Torsional levels of ethanethiol

Let φ be the C–C–S–H dihedral angle of ethanethiol (SMILES CCS). In cm⁻¹, on 2π-periodic functions,

H = −F d²/dφ² + V, F = 10.5, V = 302 − 68 cos φ + 48 cos 2φ + 247 cos 3φ + 4 cos 4φ + 4 cos 5φ + 4 cos 6φ.

V was fitted to MP2/def2-TZVPP energies along a relaxed scan (rms error under 0.5 cm⁻¹ before rounding), and F to the inverse reduced moment of inertia; the rounded numbers define H. Let E₀ < E₁ < … be the levels whose states are even in φ. Bound the ground level E₀ and the spacings above it, and find what they prove about the shape of ethanethiol. All claims are about this model, not about experiment.

Bounds, including derived ones, the tabulated min U and any figure marked "at least", are rounded outwards (lower ones down, upper ones up). Percentages come from the printed numbers.

Between 0° and 180°, V peaks at 0° (541.0) and 124° (563.8). The well at 60° has V = 0.99 and V″ = 2192.1, so its harmonic quantum is √(2·10.5·2192.1) = 214.56 and its harmonic ground level 108.27. The well at 180° has V = 175.00 and V″ = 1855.0, so its harmonic quantum is √(2·10.5·1855.0) = 197.37 and its harmonic ground level 273.69.

For any S(φ), Barta's inequality with exp S gives E₀ ≥ min U, where U = V − 10.5(S″ + S′²). A cosine series S makes U a polynomial in cos φ, whose minimum is checked by Sturm's theorem.

S = 3.7 cos φ − 1.75 cos 2φ gives U ≈ 165.8 + 106.8 cos φ + 46.4 cos 2φ + 111.0 cos 3φ + 68.3 cos 4φ + 4.0 cos 5φ + 4.0 cos 6φ, with the minima 54.6 at 57° and 56.0 at 159°.

S = 1.33 cos φ − 0.6 cos 2φ − 0.813 cos 3φ gives a U with the minima 92.7 at 49°, 92.8 at 76° and 213 at 180°.

S = 2.79 cos φ − 1.602 cos 2φ − 0.41 cos 3φ − 0.1304 cos 4φ gives a U with the minima 95.05 at 48°, 95.04 at 74° and 95.26 at 180°.

cosines in S | best min U found | distance to the upper bound 103.348059, relative to the zero-point energy 102 | time
1 | 0.9 | 100% | 70 ms
2 | 54.6 | 48% | 100 ms
3 | 92.7 | 10% | 100 ms
4 | 95.0 | 8.2% | 200 ms
6 | 101.2 | 2.1% | 300 ms
8 | 102.53 | 0.80% | 400 ms
12 | 103.12 | 0.22% | 800 ms

Excited levels need another argument. Keep cos mφ for m ≤ M. Within the omitted waves H ≥ 10.5m², and only the first 6 of them couple back, so a finite matrix bounds every level from below. That floor passes E₁ only from m ≈ √(267.5/10.5) = 5.0. The upper ends are Ritz values, and the results after this table use M = 18. Rows that would repeat the one above are left out.

M | E₀ | E₁ | time
4 | [87, 118] | [183, 275] | 6 ms
6 | [102.4, 104.7] | [265.2, 268.6] | 8 ms
8 | [103.24, 103.61] | [267.44, 267.57] | 9 ms
10 | [103.3472, 103.3519] | [267.4888, 267.4922] | 10 ms
12 | [103.34803, 103.34818] | [267.489634, 267.489720] | 10 ms
14 | [103.348057, 103.348063] | [267.489649, 267.489651] | 10 ms
16 | [103.348058, 103.348059] | [267.489649, 267.489650] | 20 ms

In this table Barta's bound with 4 cosines is passed at M = 6. The lowest harmonic level, 108.27, is too high by at least 4.9.

With E₁ in [267.489649, 267.489650], the spacing E₁ − E₀ is 164.14 to 164.15. The same truncation works in the other sector, where the bounds are subtracted before rounding. Among sin mφ, the lowest level is 0.075500 to 0.075501 above E₀. E₀ is about 437.7 below the lowest peak, at 0°.

Which levels belong to the well at 180°? A Ritz vector's residual, over the certified distance to the neighbouring levels, bounds the error in any probability (Davis–Kahan), here by 2×10⁻⁵. The weights from 124° to 180°, with its symmetric images, are:

level | energy | weight
E₀ | [103.348058, 103.348059] | ≤ 0.001
E₁ | [267.489649, 267.489650] | ≥ 0.999

So E₁ is the first of these levels to lie mostly in that range, and it is below the well's rim, 563.8. That conformer of ethanethiol is 164.14 to 164.15 cm⁻¹ above the ground level. Against the well at 60°, the minima alone would say 174.01, and the harmonic levels 165.42.

Gaps and ratios use the printed bounds unless stated. Intermediate decimals and uncertified values are each rounded from full precision.